Three proposed lower bounds for masses 1, 1 and 1 and charges −1, −1/2 and 8

In the 3D continuum (ħ = 1), three particles with masses 1, 1 and 1 and charges −1, −1/2 and 8 have
H = p₁²/2 + p₂²/2 + p₃²/2 + 1/(2r₁₂) − 8/r₁₃ − 4/r₂₃.
E is the bottom of the spectrum at zero total momentum, with no exchange symmetry imposed.
Test these claims.
(a) With reduced masses the bare state is exp(−4r₁₃ − 2r₂₃), where ⟨r₁₂⟩ = 185/216. Bazley's projection gives E ≥ −20 + min((1/2)/(185/216), 3).
(b) Particle 1 has at least −16, and screens particle 2's attraction from 4 to 7/2, so E ≥ −16 − (1/2)·(7/2)²/2.
(c) p₃² = (p₁ + p₂)² ≤ 2p₁² + 2p₂² decouples the particles, with masses 1/3 and 1/3. Dropping the repulsion, E ≥ −(1/3)·8²/2 − (1/3)·4²/2.

Final and intermediate bounds are rounded outwards (lower ones down, upper ones up) unless marked otherwise, with their coefficients rounded in the safe direction. The gap comes from the printed bounds.

1. A trial state. Any state's mean energy bounds E from above. Put r₁₂ = x + y, r₁₃ = x + z, r₂₃ = y + z, with volume r₁₂r₁₃r₂₃ dx dy dz. For the weight exp(−αx − βy − γz), let Π = αβγ. In units of 1/Π³, the overlap (the integral of 1) is 2(α + β + γ)(αβ + αγ + βγ) − 4Π, and the integral of 1/r₁₂ is 2α²β² + (α + β + γ)Π. By parts, ψ = e^(−F) has ⟨p²⟩ = ⟨∇²F⟩/2. Take ψ = exp(−r₁₂/2 − 5r₁₃/2 − r₂₃).
ψ² has (α, β, γ) = (6, 3, 7), Π = 126 and overlap 2·16·81 − 4·126 = 2088. 1/r₁₂ gives 2·18² + 2016 = 2664, 1/r₁₃ gives 2·42² + 2016 = 5544 and 1/r₂₃ gives 2·21² + 2016 = 2898.
Then p₁² gives (1/2)·2664 + (5/2)·5544 = 15192, p₂² gives (1/2)·2664 + 2898 = 4230 and p₃² gives (5/2)·5544 + 2898 = 16758. The kinetic energy is (1/2)·15192 + (1/2)·4230 + (1/2)·16758 = 18090 and the net attraction is −(1/2)·2664 + 8·5544 + 4·2898 = 54612.
Multiplying the exponents by λ gives ⟨H⟩ ≤ 8.66380λ² − 26.1551λ. At λ ≈ 1.509, E ≤ −26.1551²/(4·8.66380) ≤ −19.739.

2. A bound that holds. Since p₃² = (p₁ + p₂)² = p₁²/5 − p₂²/4 + (5/4)(0.8p₁ + p₂)², the kinetic energy is at least that of masses 5/6 and 4/3 around a fixed centre. Without 1/(2r₁₂) the ground state is exp(−20r₁₃/3 − 16r₂₃/3), at −80/3 − 32/3 = −112/3, and the next level is 8 higher. The bare ground state has ⟨r₁₂⟩ = 3/(40/3) + 3/(32/3) − (3·(20/3)² + 7·(20/3)·(16/3) + 3·(16/3)²)/(2·12³) ≤ 0.3710, so by Cauchy–Schwarz 1/(2r₁₂) is at least (1/2)/0.3710 times its projector. That lifts this one state and leaves the next level where it is.
E ≥ −112/3 + min((1/2)/0.3710, 8) ≥ −35.986.

3. The claims.
(a) comes to −19.417 (rounded down), and is false: the trial state lies at least 0.322 below it. That state isn't an eigenfunction without repulsion. The term p₁·p₂ takes both signs, and a correlated state can make it negative.
(b) comes to −19.063 (rounded down), and is false: the trial state lies at least 0.676 below it. By Newton's theorem 1/(2r₂₃) is the most that a spherical cloud can repel, so this is an upper bound.
(c) comes to −13.334 (rounded down), and is false: the trial state lies at least 6.405 below it. That raises the kinetic energy, where a lower bound has to lower it.

Result: −35.986 ≤ E ≤ −19.739. The gap is 82.3% of the trial state's total binding, 19.739.